7 repelling beads joined by 10 springs

Classical beads a to g move in three dimensions. Each of the springs ab, af, bc, bd, bf, cd, de, dg, ef, eg has the energy r²/2, and each of the 21 pairs of beads adds 1/r³, r being their distance. Springs can cross. Enclose the lowest energy E₀.

Bounds are rounded outwards (lower ones down, upper ones up), the best c down, and energies in other dimensions up. Gaps come from the printed bounds.

For any w > 0, 1/r³ ≥ m(w) − wr²/2 with m = (5/2)(w/3)^(3/5), and equality at w = 3/r⁵. Giving each pair a weight w leaves Σ m(w) plus a quadratic form in the positions, with the matrix Ω = L − L(w), where L is the springs' graph Laplacian and L(w) that of the weights. So Ω ⪰ 0 proves E₀ ≥ Σ m(w).

Equal weights. The degrees are 2, 4, 2, 4, 3, 3, 2, and det(λ − L) = λ(λ − 3)(λ² − 6λ + 7)(λ³ − 11λ² + 35λ − 27). Its lowest nonzero root, 1.1338, must cover the eigenvalue 7w of L(w), so w = 0.1619 (rounded down) and E₀ ≥ 9.10.

Paths. There are 10, 10, 1 pairs at graph distances D = 1, 2, 3. Try w = c/D⁵. By Cauchy–Schwarz a pair's r² is at most D times the sum of r² along a shortest path, so it loads each spring there by c/D⁴, shared equally among such paths. The loads, divided by c, are
bd ef: 1 + 3/16 + (1/2)/81 = 1.1937
ab dg: 1 + 2/16 + (1/2)/81 = 1.1312
bc bf cd de: 1 + 2/16 = 1.125
af eg: 1 + 1/16 + (1/2)/81 = 1.0687
Loads up to 1 keep Ω ⪰ 0, so c ≈ 0.838. The unrounded c gives m ≈ 1.1629, 0.1454, 0.0431 and E₀ ≥ 13.12. Testing Ω directly allows c = 0.8864, for 13.57.

Free weights. E is convex in the Gram matrix of the beads, so its minimum in 6 dimensions is easy to find, and its unrounded distances give the best w, here rounded down.
pairs | D | r | w | m
ab dg | 1 | 1.284 | 0.858 | 1.17967
af eg | 1 | 1.262 | 0.938 | 1.24448
bc cd | 1 | 1.278 | 0.879 | 1.19691
bd | 1 | 1.320 | 0.748 | 1.08645
bf de | 1 | 1.297 | 0.818 | 1.14636
ef | 1 | 1.323 | 0.739 | 1.07858
ac cg | 2 | 2.489 | 0.0314 | 0.16212
ad bg | 2 | 2.507 | 0.0302 | 0.15837
ae fg | 2 | 2.498 | 0.0308 | 0.16025
be df | 2 | 1.852 | 0.137 | 0.39237
ce cf | 2 | 2.481 | 0.0319 | 0.16366
ag | 3 | 3.512 | 0.00561 | 0.05768
Ω has the diagonal 0.106, 0.53, 0.115, 0.53, 0.305, 0.305, 0.106, and exact elimination finds only the positive pivots 0.106, 0.340, 0.09, 0.02, 0.04, 0.001. So E₀ ≥ 13.8310. Weights of 14 digits (<0.01 s) give 13.838572, and with the best of 150 descents in 3D,
13.838572 ≤ E₀ ≤ 13.838573.

Relative to the upper bound, the gap is 34% with equal weights, 5.2% with paths, 1.9% with the best c and under 0.0001% with free weights. The relaxed optimum spans 2 dimensions (numerically), with Σx² = 7.92, 4.31 along its principal axes. In a ground state the form ½ Σ Ω_ij x_i·x_j of the 14-digit weights can't exceed their gap, 1×10⁻⁶. Past its lowest 3, the eigenvalues of that Ω exceed 0.11, so the squared distances from a plane sum to at most 2×10⁻⁵. In 1D the best found is 22.816.